Ising chain of seven spins with a uniform cavity mode

With Pauli matrices X, Y, Z, and no cut-off on the quanta, whose energy is the unit,
H = h + a†a + gV(a + a†), g = 0.2,
h = 0.25(X₁ + X₂ + X₃ + X₄ + X₅ + X₆ + X₇) + 0.25(Z₁Z₂ + Z₂Z₃ + Z₃Z₄ + Z₄Z₅ + Z₅Z₆ + Z₆Z₇),
V = Z₁ + Z₂ + Z₃ + Z₄ + Z₅ + Z₆ + Z₇.
Enclose the lowest energy E.

Bounds are rounded outwards (lower ones down, upper ones up). Gaps come from the printed numbers.

h has the lowest level −2.1417. With |A|² = A†A, dropping |a + gV|² leaves h − 0.04V² ≥ −2.294, where
V² = 7 + 2(Z₁Z₂ + Z₁Z₃ + Z₁Z₄ + Z₁Z₅ + Z₁Z₆ + Z₁Z₇ + Z₂Z₃ + Z₂Z₄ + Z₂Z₅ + Z₂Z₆ + Z₂Z₇ + Z₃Z₄ + Z₃Z₅ + Z₃Z₆ + Z₃Z₇ + Z₄Z₅ + Z₄Z₆ + Z₄Z₇ + Z₅Z₆ + Z₅Z₇ + Z₆Z₇).
The bound ignores the commutators
C = [h, V] = −0.5i(Y₁ + Y₂ + Y₃ + Y₄ + Y₅ + Y₆ + Y₇),
D = [V, C] = −X₁ − X₂ − X₃ − X₄ − X₅ − X₆ − X₇,
C†C = 1.75 + 0.5(Y₁Y₂ + Y₁Y₃ + Y₁Y₄ + Y₁Y₅ + Y₁Y₆ + Y₁Y₇ + Y₂Y₃ + Y₂Y₄ + Y₂Y₅ + Y₂Y₆ + Y₂Y₇ + Y₃Y₄ + Y₃Y₅ + Y₃Y₆ + Y₃Y₇ + Y₄Y₅ + Y₄Y₆ + Y₄Y₇ + Y₅Y₆ + Y₅Y₇ + Y₆Y₇).

Eigenstates have ⟨[H, Va]⟩ = ⟨(C − V)a − gV²⟩ = 0. Adding cg times this and its adjoint turns the square into |a + g(1 − c)V − gcC|², and leaves h − g²[(1 + c²)V² − c(1 − c)D + c²C†C]. Its lowest level, a lower bound on E for any c, is at least −2.270 at c = 0.15, −2.267 at 0.2, −2.267 at 0.25, −2.270 at 0.3 and −2.283 at 0.4 (near the best of eleven values tried, 40 ms in all). For c = 0.25 the operator is
h − 0.0425V² + 0.0075D − 0.0025C†C = −0.301875 + 0.2425(X₁ + X₂ + X₃ + X₄ + X₅ + X₆ + X₇) − 0.00125(Y₁Y₂ + Y₁Y₃ + Y₁Y₄ + Y₁Y₅ + Y₁Y₆ + Y₁Y₇ + Y₂Y₃ + Y₂Y₄ + Y₂Y₅ + Y₂Y₆ + Y₂Y₇ + Y₃Y₄ + Y₃Y₅ + Y₃Y₆ + Y₃Y₇ + Y₄Y₅ + Y₄Y₆ + Y₄Y₇ + Y₅Y₆ + Y₅Y₇ + Y₆Y₇) + 0.165(Z₁Z₂ + Z₂Z₃ + Z₃Z₄ + Z₄Z₅ + Z₅Z₆ + Z₆Z₇) − 0.085(Z₁Z₃ + Z₁Z₄ + Z₁Z₅ + Z₁Z₆ + Z₁Z₇ + Z₂Z₄ + Z₂Z₅ + Z₂Z₆ + Z₂Z₇ + Z₃Z₅ + Z₃Z₆ + Z₃Z₇ + Z₄Z₆ + Z₄Z₇ + Z₅Z₇).

The adiabatic bound works with the coordinate q = (a + a†)/2 instead. The zero-point energy of an oscillator of frequency κ gives a†a ≥ (1 − κ²)q² − (1 − κ)/2, and what is left can be minimized at each q. The lowest level of h + 0.4qV is concave in q, so it lies above its chords, and its slope is at most 2.8 in size. At q = 0, ±0.2, …, ±1.6 it is at least −2.142, −2.171, −2.247, −2.365, −2.528, −2.746, −3.022, −3.356, −3.741. With κ = 0.55 the worst piece is −2.142 − 0.145q + 0.6975q² − 0.225, at q ≈ 0.104, so E ≥ −2.375. A finer and wider grid gives −2.346 at κ = 0.6, and a coherent state at q = 0 gives E ≤ −2.141.

Ritz gives −2.209 with 1 quantum, −2.2219 with 2, −2.22522 with 4 and −2.2253728 with 8. From below, E ≥ x if every 128×128 pivot Fₙ = h + n − x − (n + 1)g²VFₙ₊₁⁻¹V is positive, where a completed square shows Fₙ ≥ n/2 for large n. With that and Ritz at 19 quanta, E is in [−2.2253731, −2.2253730] (0.2 s). Relative to the shift from h's level (≈ 0.0837) the gaps are 82% (square), 50% (commutator) and 144% (adiabatic).

uncertified means | h | V² | D | C†C
lowest level at c = 0 | −2.09 | 5.14 | 5.87 | 1.82
at c = 0.25 | −2.08 | 5.25 | 5.83 | 1.77
Ritz state, with ⟨a†a⟩ ≈ 0.079 | −2.07 | 4.49 | 5.52 | 2.36

As g varies, with the lower bounds on the left:
g | square | commutator (c) | adiabatic (κ) | E | coherent state
0.05 | −2.150 | −2.148 (0.25) | −2.157 (0.98) | [−2.146, −2.145] | −2.141
0.1 | −2.173 | −2.167 (0.25) | −2.192 (0.9) | [−2.159, −2.158] | −2.141
0.15 | −2.217 | −2.202 (0.25) | −2.246 (0.8) | [−2.183, −2.182] | −2.141
0.2 | −2.294 | −2.267 (0.25) | −2.346 (0.6) | [−2.226, −2.225] | −2.141
0.3 | −3.267 | −3.262 (0.03) | −3.664 (0.05) | [−3.208, −3.207] | −3.178
0.4 | −6.488 | −6.487 (0.01) | −6.956 (0.05) | [−6.467, −6.466] | −6.460